Raising a lower bound one three-body moment at a time: 3 electrons in 5 orbitals of Be₂⁺ at 2.50 Å

Be₂⁺, with its nuclei 2.50 Å apart along z. We keep 3 electrons in 5 localized ROHF/cc-pVTZ orbitals of the doublet, and freeze the other 4. Filled in the mean field: 1 = σ(Be1–Be2). Half filled: 2 = σ*(Be1–Be2). Empty: 3 = σ′(Be1–Be2), 4 = p(Be2), 5 = σ*′(Be1–Be2).

Let a_p and b_p remove an up and a down electron from orbital p, and E_pq = a_p†a_q + b_p†b_q. Then H = Σ h_pq E_pq + ½ Σ (pq|rs) (E_pq E_rs − δ_qr E_ps) is defined by these rounded integrals, with h_pq = h_qp and (pq|rs) = (qp|rs) = (rs|pq). Any others are set to zero. That can drop small repulsion integrals, apart from their mean field, which we add to h. With that and the rounding, this H is only a model of the active space. Energies are in millihartree.
h11 = −1198, h22 = −973, h33 = −909, h44 = −894, h55 = −802, h13 = −84, h25 = −62
(11|11) = 355, (11|22) = 270, (11|33) = 276, (11|44) = 288, (11|55) = 339, (22|22) = 276, (22|33) = 273, (22|44) = 261, (22|55) = 280, (33|33) = 283, (33|44) = 254, (33|55) = 288, (44|44) = 370, (44|55) = 284, (55|55) = 345
(12|12) = 57, (13|13) = 40, (14|14) = 36, (15|15) = 49, (23|23) = 87, (24|24) = 37, (25|25) = 32, (34|34) = 14, (35|35) = 63, (45|45) = 16
(11|13) = 58, (11|25) = 48, (22|13) = −2, (22|25) = 2, (33|13) = 5, (33|25) = −3, (44|12) = −69, (44|13) = 18, (44|15) = −40, (44|23) = 67, (44|25) = 24, (44|35) = −59, (55|13) = 42, (55|25) = 34
(12|15) = 33, (12|23) = −58, (12|35) = 53, (13|25) = 29, (14|24) = −33, (14|34) = −7, (14|45) = −18, (15|23) = −6, (15|35) = 27, (23|35) = −64, (24|34) = 15, (24|45) = 12, (34|45) = −4

E₀ is the lowest energy of this finite-basis H for N↑ = 2 up and N↓ = 1 down electrons. Write u_p = a_p†a_p and d_p = b_p†b_p for the occupations. ⟨H⟩ is linear in the moments, the expectation values of normal-ordered products, which make up the reduced density matrices (RDMs). As H is real, we can take the state to be real, so that a product and its adjoint have the same moment. Minimizing ⟨H⟩ over all values of the moments that meet a chosen set of necessary conditions is a semidefinite program, and gives a lower bound (the variational 2-RDM method, or bootstrap).

The N-representability conditions that we impose are:
- Sum rules: ⟨(N↑ − 2)X⟩ = ⟨(N↓ − 1)X⟩ = 0, where X is 1, a_p†a_q or b_p†b_q.
- Products of occupations have the moments of some probability distribution over determinants. Any other moment has the box bounds ±0.5.
- The square O†O has ⟨O†O⟩ ≥ 0 for every real combination O of the operators in a chosen basis, so that their moment matrix ⟨A†B⟩ is positive semidefinite. It has a block for each way of changing N↑ and N↓: a†a (with b†b and 1), a†b, b†a, aa, ba, bb, a†a†, a†b†, b†b†, a, b, a† and b†. Complete blocks give the P (pair), Q (hole pair) and G (particle–hole) conditions.

This H is small enough to diagonalize, so we do that first. To make a trial state, we take the main kets of the exact lowest state, and optimize and round their amplitudes. This trial state, which we don't normalize, gives an upper bound. In its kets, pq creates the singlet pair a_p†b_q† + a_q†b_p†, pp creates a_p†b_p†, and a lone p creates a_p†.
ψ = 200|11 2⟩ + 26|12 3⟩ − 23|33 2⟩ − 15|44 1⟩ − 14|44 2⟩ − 11|23 1⟩ − 10|11 5⟩ − 10|55 2⟩ + 7|22 1⟩ + 7|22 5⟩ − 6|13 5⟩ − 4|11 3⟩ + 4|44 3⟩
Its energy is U ≈ −2562.545, and its correlation energy, counted from its first ket, is 32. The orbitals hold 1.90, 0.99, 0.08, 0.02 and 0.01 electrons. By the gap we mean U minus the lower bound, and by a gain or loss a rise or fall of the lower bound.

Let T be a product that moves one or two electrons, and let Π project on a pattern of occupations of some spin orbitals that T leaves alone, its spectators. The Cauchy–Schwarz inequality gives |⟨ΠT⟩| ≤ √(⟨ΠT†T⟩⟨ΠTT†⟩), which is the condition from a 2×2 moment matrix. For T = a1†a2, say, T†T = u2(1 − u1) and TT† = u1(1 − u2). So the right side has the probabilities of the determinants that ΠT acts on and leads to, and our distribution gives both. With one spectator for a T that moves two electrons, or two for a T that moves one, the left sides for all the patterns share a single new three-body moment z: the average of T times the spectators' occupations. Each confines z to an interval, and if the intervals don't meet, the minimizer is ruled out.

We start with these operators in the basis:
Complete blocks: a†a, a†b, b†a
The bound is then −2573.23.

At each step we add one three-body moment with its inequalities. A candidate's conflict is the highest lower end of its intervals minus the lowest upper end, which is never positive in a true state. We work it out for every new moment whose patterns can all occur. Where it is positive, we shortlist the moments with the largest conflicts, the best by a cheap score that uses ψ, and a few at random. We try each candidate by solving again, and keep the best. Those that we show or work through are picked afterwards: the winner, and a random sample of the others. Choices are made before rounding, and ties or very near ties are broken arbitrarily. Gains, losses and computed bounds follow from the rounded gaps, so a very small gain or loss shows as zero. Moments, matrix entries, weights and other diagnostics are each rounded from unrounded values, so they can disagree in the last digits, or show as zero when small. Numbers are computed in floating point unless they are called proved. Proved bounds are rounded outwards, and the windows between them come from the printed numbers, as do percentages. By the minimizer we mean the optimal moments, taken near their analytic centre if they aren't unique.

Step 1. The gap is 10.68. We try 15 candidates, and show 10.
The off-diagonal moments that lower the minimizer's energy most, relative to ψ, are ⟨a1†a3⟩ = −0.08 (−0.13 in ψ; coefficient −168 in ⟨H⟩, counting every term with this moment), ⟨a1†b1†b5a5⟩ = −0.09 (−0.05 in ψ; coefficient 98 in ⟨H⟩), ⟨a2†b1†b2a3⟩ = 0.21 (0.17 in ψ; coefficient −116 in ⟨H⟩) and ⟨u1b1†b3⟩ = 0.026 (0.052 in ψ; coefficient 116 in ⟨H⟩).
The minimizer's likeliest determinants have these probabilities (and in ψ): u1u2d1 0.85 (0.92), u1u3d2 0.031 (0.031), u1u3d1 0.022 (0.0004), u1u4d2 0.018 (0.0000), u1u3d4 0.014 (0.0000), u2u3d1 0.011 (0.016), u2u3d3 0.0080 (0.012).
(a) Take T = b1†b5 and z = ⟨u1u3T⟩. The minimizer has ⟨T⟩ = −0.0081 (0.000 in ψ; coefficient 0 in ⟨H⟩), ⟨u1T⟩ = −0.0086 (0.000 in ψ; coefficient 0 in ⟨H⟩) and ⟨u3T⟩ = −0.0017 (0.0000 in ψ; coefficient 0 in ⟨H⟩).
For u1 = 1 and u3 = 1, |z| ≤ √(0 × 0.022) = 0.0000.
For u1 = 1 and u3 = 0, |⟨u1T⟩ − z| ≤ √(0 × 0.85) = 0.0000, so −0.0086 ≤ z ≤ −0.0086.
For u1 = 0 and u3 = 1, |⟨u3T⟩ − z| ≤ √(0.00304 × 0.0107) = 0.0057, so −0.0074 ≤ z ≤ 0.0040.
For u1 = 0 and u3 = 0, |⟨T⟩ − ⟨u1T⟩ − ⟨u3T⟩ + z| ≤ √(0.0064 × 0) = 0.0000, so −0.0022 ≤ z ≤ −0.0022.
The conflict is 0.0086, and adding z gains 0.00.
(b) Take T = a1†b1†b4a4 and z = ⟨u2T⟩. The minimizer has ⟨T⟩ = −0.101 (−0.06 in ψ; coefficient 72 in ⟨H⟩).
For u2 = 1, |z| ≤ √(0 × 0.85) = 0.000.
For u2 = 0, |⟨T⟩ − z| ≤ √(0 × 0.022) = 0.000, so −0.101 ≤ z ≤ −0.101.
The conflict is 0.101, and adding z gains 0.72.
Other candidates:
T | spectators | conflict | gain
a2†a5 | u1, d1 | 0.060 | 0.35
a2†a5 | u4, d1 | 0.060 | 0.35
a3†a5 | u4, d2 | 0.0023 | 0.00
b1†b3 | u2, u4 | 0.0029 | 0.02
a1†b1†b4a4 | u3 | 0.10 | 0.52
a1†b1†b5a5 | u2 | 0.084 | 0.28
a2†b1†b4a4 | u1 | 0.11 | 0.64
a2†b1†b4a4 | u3 | 0.11 | 0.60
We keep T = a1†b1†b4a4 with spectator u2.

Step 2. The gap is 9.96. We try 15 candidates, and show 9.
(a) Take T = a2†b1†b2a3 and z = ⟨u4T⟩. The minimizer has ⟨T⟩ = 0.207 (0.17 in ψ; coefficient −116 in ⟨H⟩).
For u4 = 1, |z| ≤ √(0 × 0) = 0.000.
For u4 = 0, |⟨T⟩ − z| ≤ √(0.0342 × 0.849) = 0.170, so 0.037 ≤ z ≤ 0.377.
The conflict is 0.037, and adding z gains 0.31.
(b) Take T = a2†b1†b4a4 and z = ⟨u1T⟩. The minimizer has ⟨T⟩ = 0.120 (0.07 in ψ; coefficient −66 in ⟨H⟩).
For u1 = 1, |z| ≤ √(0 × 0.85) = 0.000.
For u1 = 0, |⟨T⟩ − z| ≤ √(0.00086 × 0.011) = 0.003, so 0.117 ≤ z ≤ 0.123.
The conflict is 0.117, and adding z gains 1.27.
Other candidates:
T | spectators | conflict | gain
a2†a5 | u1, d1 | 0.058 | 0.31
a2†a5 | u1, d2 | 0.064 | 0.10
a1†a2†a5a3 | d1 | 0.024 | 0.05
b1†b3 | u1, u2 | 0.019 | 0.00
a1†b1†b5a5 | u4 | 0.052 | 0.14
a2†b1†b2a3 | u1 | 0.037 | 0.31
a3†b4†b5a4 | u5 | 0.0013 | 0.00
We keep T = a2†b1†b4a4 with spectator u1.

Step 3. The gap is 8.69. We try 14 candidates, and show 7.
Off the diagonal, the energy is lowered most by ⟨a1†a3⟩ = −0.08 (−0.13 in ψ; coefficient −168 in ⟨H⟩), ⟨a2†b1†b2a3⟩ = 0.21 (0.17 in ψ; coefficient −116 in ⟨H⟩), ⟨a1†b1†b5a5⟩ = −0.09 (−0.05 in ψ; coefficient 98 in ⟨H⟩) and ⟨u1b1†b3⟩ = 0.026 (0.052 in ψ; coefficient 116 in ⟨H⟩).
(a) Take T = a2†a5 and z = ⟨u1d1T⟩. The minimizer has ⟨T⟩ = −0.057 (−0.044 in ψ; coefficient −124 in ⟨H⟩), ⟨u1T⟩ = −0.061 (−0.047 in ψ; coefficient 30 in ⟨H⟩) and ⟨d1T⟩ = −0.062 (−0.042 in ψ; coefficient 96 in ⟨H⟩).
For u1 = 1 and d1 = 1, |z| ≤ √(0 × 0.85) = 0.000.
For u1 = 1 and d1 = 0, |⟨u1T⟩ − z| ≤ √(0.0044 × 0.010) = 0.007, so −0.068 ≤ z ≤ −0.054.
For u1 = 0 and d1 = 1, |⟨d1T⟩ − z| ≤ √(0 × 0.012) = 0.000, so −0.062 ≤ z ≤ −0.062.
For u1 = 0 and d1 = 0, |⟨T⟩ − ⟨u1T⟩ − ⟨d1T⟩ + z| ≤ √(0.0103 × 0.023) = 0.015, so −0.081 ≤ z ≤ −0.051.
The conflict is 0.062, and adding z gains 0.33.
(b) Take T = a2†b1†b2a3 and z = ⟨u1T⟩. The minimizer has ⟨T⟩ = 0.2140 (0.17 in ψ; coefficient −116 in ⟨H⟩).
For u1 = 1, |z| ≤ √(0.04508 × 0.8527) = 0.1961.
For u1 = 0, |⟨T⟩ − z| ≤ √(0.0015 × 0) = 0.0000, so 0.2140 ≤ z ≤ 0.2140.
The conflict is 0.0179, and adding z gains 0.06.
Other candidates:
T | spectators | conflict | gain
a2†a5 | u1, d2 | 0.066 | 0.07
a2†a5 | u3, d1 | 0.062 | 0.33
a1†a2†a5a3 | d1 | 0.020 | 0.03
a1†b1†b5a5 | u4 | 0.052 | 0.12
a3†b2†b1a5 | u1 | 0.016 | 0.27
We keep T = a2†a5 with spectators u1 and d1.

Step 4. The gap is 8.36. We try 15 candidates, and show 9.
The minimizer's likeliest determinants have these probabilities (and in ψ): u1u2d1 0.85 (0.92), u1u3d2 0.048 (0.031), u1u3d1 0.017 (0.0004), u2u3d1 0.012 (0.016), u2u3d3 0.0091 (0.012), u1u4d4 0.0086 (0.0052), u1u2d2 0.0072 (0.0011).
(a) Take T = a2†b2†b4a4 and z = ⟨u5T⟩. The minimizer has ⟨T⟩ = −0.0184 (−0.002 in ψ; coefficient 74 in ⟨H⟩).
For u5 = 1, |z| ≤ √(0.00083 × 0.0048) = 0.0020.
For u5 = 0, |⟨T⟩ − z| ≤ √(0.0086 × 0.00722) = 0.0079, so −0.0263 ≤ z ≤ −0.0105.
The conflict is 0.0085, and adding z gains 0.20.
(b) Take T = a1†b4†b2a4 and z = ⟨u5T⟩. The minimizer has ⟨T⟩ = 0.00113 (0.0000 in ψ; coefficient −66 in ⟨H⟩).
For u5 = 1, |z| ≤ √(0.00052 × 0) = 0.00000.
For u5 = 0, |⟨T⟩ − z| ≤ √(0.000000000026 × 0.00043) = 0.00000, so 0.00113 ≤ z ≤ 0.00113.
The conflict is 0.00113, and adding z gains 0.01.
Other candidates:
T | spectators | conflict | gain
a1†b1†b3a3 | u5 | 0.015 | 0.04
a1†b1†b5a5 | u2 | 0.053 | 0.15
a1†b1†b5a5 | u3 | 0.036 | 0.14
a2†b1†b2a3 | u1 | 0.013 | 0.05
a2†b1†b2a3 | u5 | 0.013 | 0.05
a2†b1†b3a5 | u3 | 0.022 | 0.01
a1†b5†b2a3 | u5 | 0.0010 | 0.01
We keep T = a2†b2†b4a4 with spectator u5.

Step 5. The gap is 8.16. We try 15 candidates, and show 7.
Off the diagonal, the energy is lowered most by ⟨a1†a3⟩ = −0.08 (−0.13 in ψ; coefficient −168 in ⟨H⟩), ⟨a2†b1†b2a3⟩ = 0.21 (0.17 in ψ; coefficient −116 in ⟨H⟩), ⟨a1†b1†b5a5⟩ = −0.09 (−0.05 in ψ; coefficient 98 in ⟨H⟩) and ⟨u1b1†b3⟩ = 0.027 (0.052 in ψ; coefficient 116 in ⟨H⟩).
(a) Take T = a1†b1†b5a5 and z = ⟨u2T⟩. The minimizer has ⟨T⟩ = −0.086 (−0.05 in ψ; coefficient 98 in ⟨H⟩).
For u2 = 1, |z| ≤ √(0.00154 × 0.86) = 0.036.
For u2 = 0, |⟨T⟩ − z| ≤ √(0.0019 × 0.017) = 0.006, so −0.092 ≤ z ≤ −0.080.
The conflict is 0.044, and adding z gains 0.13.
(b) Take T = a2†b1†b3a5 and z = ⟨u4T⟩. The minimizer has ⟨T⟩ = −0.054 (−0.028 in ψ; coefficient 58 in ⟨H⟩).
For u4 = 1, |z| ≤ √(0.00049 × 0) = 0.000.
For u4 = 0, |⟨T⟩ − z| ≤ √(0.00081 × 0.87) = 0.027, so −0.081 ≤ z ≤ −0.027.
The conflict is 0.027, and adding z gains 0.00.
Other candidates:
T | spectators | conflict | gain
a1†b1†b5a5 | u4 | 0.049 | 0.09
a2†b1†b2a3 | u5 | 0.018 | 0.06
a2†b1†b3a5 | u1 | 0.050 | 0.02
a2†b1†b3a5 | u3 | 0.030 | 0.01
a2†b1†b5a3 | u5 | 0.0026 | 0.00
We keep T = a1†b1†b5a5 with spectator u2.

Step 6. The gap is 8.03. We try 15 candidates, and show 9.
Take T = b1†b3 and z = ⟨u4u5T⟩. The minimizer has ⟨T⟩ = 0.0375 (0.066 in ψ; coefficient −168 in ⟨H⟩), ⟨u4T⟩ = −0.0032 (0.0000 in ψ; coefficient 36 in ⟨H⟩) and ⟨u5T⟩ = 0.0006 (0.0014 in ψ; coefficient 84 in ⟨H⟩).
For u4 = 1 and u5 = 1, |z| ≤ √(0.0016 × 0) = 0.0000.
For u4 = 1 and u5 = 0, |⟨u4T⟩ − z| ≤ √(0.0010 × 0) = 0.0000, so −0.0032 ≤ z ≤ −0.0032.
For u4 = 0 and u5 = 1, |⟨u5T⟩ − z| ≤ √(0.00064 × 0.0024) = 0.0012, so −0.0006 ≤ z ≤ 0.0018.
For u4 = 0 and u5 = 0, |⟨T⟩ − ⟨u4T⟩ − ⟨u5T⟩ + z| ≤ √(0.01679 × 0.8863) = 0.1220, so −0.1621 ≤ z ≤ 0.0819.
The conflict is 0.0032, and adding z gains 0.04.
Other candidates:
T | spectators | conflict | gain
a1†a2†a5a3 | d1 | 0.020 | 0.04
b1†b3 | u1, u2 | 0.022 | 0.00
a1†b1†b2a5 | u2 | 0.037 | 0.09
a2†b1†b2a3 | u1 | 0.018 | 0.11
a2†b1†b3a5 | u3 | 0.015 | 0.00
b2†b5 | u1, u3 | 0.010 | 0.13
a3†b4†b5a4 | u2 | 0.0033 | 0.08
a1†b5†b1a3 | u4 | 0.0013 | 0.01
We keep T = b2†b5 with spectators u1 and u3.

Step 7. The gap is 7.90. We try 15 candidates, and show 10.
Off the diagonal, the energy is lowered most by ⟨a1†a3⟩ = −0.08 (−0.13 in ψ; coefficient −168 in ⟨H⟩), ⟨a2†b1†b2a3⟩ = 0.21 (0.17 in ψ; coefficient −116 in ⟨H⟩), ⟨a1†b1†b5a5⟩ = −0.078 (−0.046 in ψ; coefficient 98 in ⟨H⟩) and ⟨u1b1†b3⟩ = 0.025 (0.052 in ψ; coefficient 116 in ⟨H⟩).
The minimizer's likeliest determinants have these probabilities (and in ψ): u1u2d1 0.85 (0.92), u1u3d2 0.042 (0.031), u1u3d1 0.016 (0.0004), u2u3d1 0.014 (0.016), u1u2d2 0.012 (0.0011), u2u3d3 0.011 (0.012), u1u4d4 0.0094 (0.0052).
(a) Take T = a1†b1†b2a5 and z = ⟨u2T⟩. The minimizer has ⟨T⟩ = −0.064 (−0.032 in ψ; coefficient 66 in ⟨H⟩).
For u2 = 1, |z| ≤ √(0.000052 × 0.85) = 0.007.
For u2 = 0, |⟨T⟩ − z| ≤ √(0.0024 × 0.016) = 0.006, so −0.070 ≤ z ≤ −0.058.
The conflict is 0.051, and adding z gains 0.10.
(b) Take T = a2†b1†b2a3 and z = ⟨u5T⟩. The minimizer has ⟨T⟩ = 0.2070 (0.17 in ψ; coefficient −116 in ⟨H⟩).
For u5 = 1, |z| ≤ √(0.00054 × 0) = 0.0000.
For u5 = 0, |⟨T⟩ − z| ≤ √(0.04198 × 0.8549) = 0.1894, so 0.0176 ≤ z ≤ 0.3964.
The conflict is 0.0176, and adding z gains 0.09.
Other candidates:
T | spectators | conflict | gain
a1†a2†a5a3 | d1 | 0.021 | 0.04
a1†b1†b2a5 | u3 | 0.020 | 0.03
a1†b1†b2a5 | u4 | 0.041 | 0.03
a1†b1†b3a3 | u2 | 0.010 | 0.01
a1†b1†b3a3 | u5 | 0.010 | 0.01
a2†b1†b2a3 | u1 | 0.018 | 0.09
a2†b1†b2a3 | u4 | 0.016 | 0.08
a2†b1†b3a5 | u1 | 0.047 | 0.01
We keep T = a1†b1†b2a5 with spectator u2.

Step 8. The gap is 7.80. We try 15 candidates, and show 7.
(a) Take T = a2†b1†b2a3 and z = ⟨u5T⟩. The minimizer has ⟨T⟩ = 0.2078 (0.17 in ψ; coefficient −116 in ⟨H⟩).
For u5 = 1, |z| ≤ √(0.00094 × 0) = 0.0000.
For u5 = 0, |⟨T⟩ − z| ≤ √(0.04368 × 0.8552) = 0.1933, so 0.0145 ≤ z ≤ 0.4011.
The conflict is 0.0145, and adding z gains 0.07.
(b) Take T = a2†b1†b3a5 and z = ⟨u4T⟩. The minimizer has ⟨T⟩ = −0.0533 (−0.028 in ψ; coefficient 58 in ⟨H⟩).
For u4 = 1, |z| ≤ √(0.0012 × 0) = 0.0000.
For u4 = 0, |⟨T⟩ − z| ≤ √(0.001464 × 0.869) = 0.0357, so −0.0890 ≤ z ≤ −0.0176.
The conflict is 0.0176, and adding z gains 0.01.
Other candidates:
T | spectators | conflict | gain
a3†a5 | u4, d3 | 0.0033 | 0.02
a1†b1†b3a3 | u2 | 0.0076 | 0.02
a2†b1†b2a3 | u4 | 0.012 | 0.06
a2†b2†b5a5 | u1 | 0.0081 | 0.15
a2†b2†b5a5 | u3 | 0.0081 | 0.15
We keep T = a2†b2†b5a5 with spectator u1.

Step 9. The gap is 7.65. We try 15 candidates, and show 7.
Off the diagonal, the energy is lowered most by ⟨a1†a3⟩ = −0.09 (−0.13 in ψ; coefficient −168 in ⟨H⟩), ⟨a2†b1†b2a3⟩ = 0.204 (0.170 in ψ; coefficient −116 in ⟨H⟩), ⟨u1b1†b3⟩ = 0.025 (0.052 in ψ; coefficient 116 in ⟨H⟩) and ⟨a1†b1†b5a5⟩ = −0.076 (−0.046 in ψ; coefficient 98 in ⟨H⟩).
Take T = a2†b1†b3a5 and z = ⟨u1T⟩. The minimizer has ⟨T⟩ = −0.054 (−0.028 in ψ; coefficient 58 in ⟨H⟩).
For u1 = 1, |z| ≤ √(0.00081 × 0.86) = 0.026.
For u1 = 0, |⟨T⟩ − z| ≤ √(0.0013 × 0.014) = 0.004, so −0.058 ≤ z ≤ −0.050.
The conflict is 0.024, and adding z gains 0.01.
Other candidates:
T | spectators | conflict | gain
a1†a2†a5a3 | d1 | 0.027 | 0.08
a1†b1†b3a3 | u2 | 0.0080 | 0.02
a2†b1†b2a3 | u1 | 0.015 | 0.08
a2†b1†b2a3 | u4 | 0.013 | 0.07
a2†b1†b2a3 | u5 | 0.015 | 0.08
a2†b1†b3a5 | u4 | 0.028 | 0.01
We keep T = a1†a2†a5a3 with spectator d1.

Step 10. The gap is 7.57. We try 14 candidates, and show 8.
The minimizer's likeliest determinants have these probabilities (and in ψ): u1u2d1 0.86 (0.92), u1u3d2 0.042 (0.031), u1u3d1 0.015 (0.0004), u2u3d1 0.013 (0.016), u2u3d3 0.012 (0.012), u1u2d2 0.010 (0.0011), u1u4d4 0.0093 (0.0052).
(a) Take T = a2†b1†b3a5 and z = ⟨u1T⟩. The minimizer has ⟨T⟩ = −0.055 (−0.028 in ψ; coefficient 58 in ⟨H⟩).
For u1 = 1, |z| ≤ √(0.00107 × 0.86) = 0.030.
For u1 = 0, |⟨T⟩ − z| ≤ √(0.00069 × 0.013) = 0.003, so −0.058 ≤ z ≤ −0.052.
The conflict is 0.022, and adding z gains 0.01.
(b) Take T = a3†b4†b2a4 and z = ⟨u1T⟩. The minimizer has ⟨T⟩ = −0.0027 (0.0000 in ψ; coefficient 30 in ⟨H⟩).
For u1 = 1, |z| ≤ √(0.0036 × 0) = 0.0000.
For u1 = 0, |⟨T⟩ − z| ≤ √(0 × 0.0014) = 0.0000, so −0.0027 ≤ z ≤ −0.0027.
The conflict is 0.0027, and adding z gains 0.02.
Other candidates:
T | spectators | conflict | gain
a1†b1†b3a3 | u2 | 0.0074 | 0.02
a1†b1†b3a3 | u4 | 0.0073 | 0.03
a2†b1†b3a5 | u4 | 0.025 | 0.01
a3†b2†b1a5 | u1 | 0.0059 | 0.11
a3†b2†b1a5 | u2 | 0.0059 | 0.11
a4†b4†b5a5 | u2 | 0.00054 | 0.00
We keep T = a3†b2†b1a5 with spectator u1.

Step 11. The gap is 7.46. We try 15 candidates, and show 6.
Off the diagonal, the energy is lowered most by ⟨a1†a3⟩ = −0.09 (−0.13 in ψ; coefficient −168 in ⟨H⟩), ⟨a2†b1†b2a3⟩ = 0.204 (0.170 in ψ; coefficient −116 in ⟨H⟩), ⟨u1b1†b3⟩ = 0.025 (0.052 in ψ; coefficient 116 in ⟨H⟩) and ⟨a1†b1†b5a5⟩ = −0.076 (−0.046 in ψ; coefficient 98 in ⟨H⟩).
(a) Take T = a2†b1†b2a3 and z = ⟨u1T⟩. The minimizer has ⟨T⟩ = 0.2045 (0.170 in ψ; coefficient −116 in ⟨H⟩).
For u1 = 1, |z| ≤ √(0.04140 × 0.8561) = 0.1883.
For u1 = 0, |⟨T⟩ − z| ≤ √(0.00063 × 0.000018) = 0.0001, so 0.2044 ≤ z ≤ 0.2046.
The conflict is 0.0161, and adding z gains 0.09.
(b) Take T = a2†b1†b2a3 and z = ⟨u4T⟩. The minimizer has ⟨T⟩ = 0.2045 (0.170 in ψ; coefficient −116 in ⟨H⟩).
For u4 = 1, |z| ≤ √(0 × 0) = 0.0000.
For u4 = 0, |⟨T⟩ − z| ≤ √(0.04202 × 0.8561) = 0.1897, so 0.0148 ≤ z ≤ 0.3942.
The conflict is 0.0148, and adding z gains 0.08.
Other candidates:
T | spectators | conflict | gain
b1†b3 | u1, u2 | 0.021 | 0.01
b1†b3 | u3, u4 | 0.0036 | 0.05
a2†b1†b5a3 | u5 | 0.0028 | 0.00
a3†b4†b2a4 | u2 | 0.0015 | 0.01
We keep T = a2†b1†b2a3 with spectator u1.

With 11 three-body moments, the bound is −2569.92 and the gap is 7.37. We stop here to keep the program small. This is what each of the earlier moments is now worth:
T | spectators | gain when added | loss if removed now
a1†b1†b4a4 | u2 | 0.72 | 0.99
a2†b1†b4a4 | u1 | 1.27 | 0.79
a2†a5 | u1, d1 | 0.33 | 0.02
a2†b2†b4a4 | u5 | 0.20 | 0.25
a1†b1†b5a5 | u2 | 0.13 | 0.38
b2†b5 | u1, u3 | 0.13 | 0.20
a1†b1†b2a5 | u2 | 0.10 | 0.11
a2†b2†b5a5 | u1 | 0.15 | 0.18
a1†a2†a5a3 | d1 | 0.08 | 0.11
a3†b2†b1a5 | u1 | 0.11 | 0.12
For comparison, complete P, Q and G conditions with our distribution over determinants but none of these inequalities would leave a gap of 0.198. Adding the T1 and T2 conditions as well, ⟨O†O + OO†⟩ ≥ 0 for every cubic O, would leave 0.076.

The sum-of-squares certificate for the conditions that we chose, rounded to rational numbers and verified in exact arithmetic, proves E₀ ≥ −2569.92.

With the trial state, we have proved −2569.92 ≤ E₀ ≤ −2562.54, a window of 7.38, or 23% of ψ's correlation energy. Our earlier diagonalization gave E₀ ≈ −2562.62, so the lower bound is off by 7.30 and the upper by 0.08.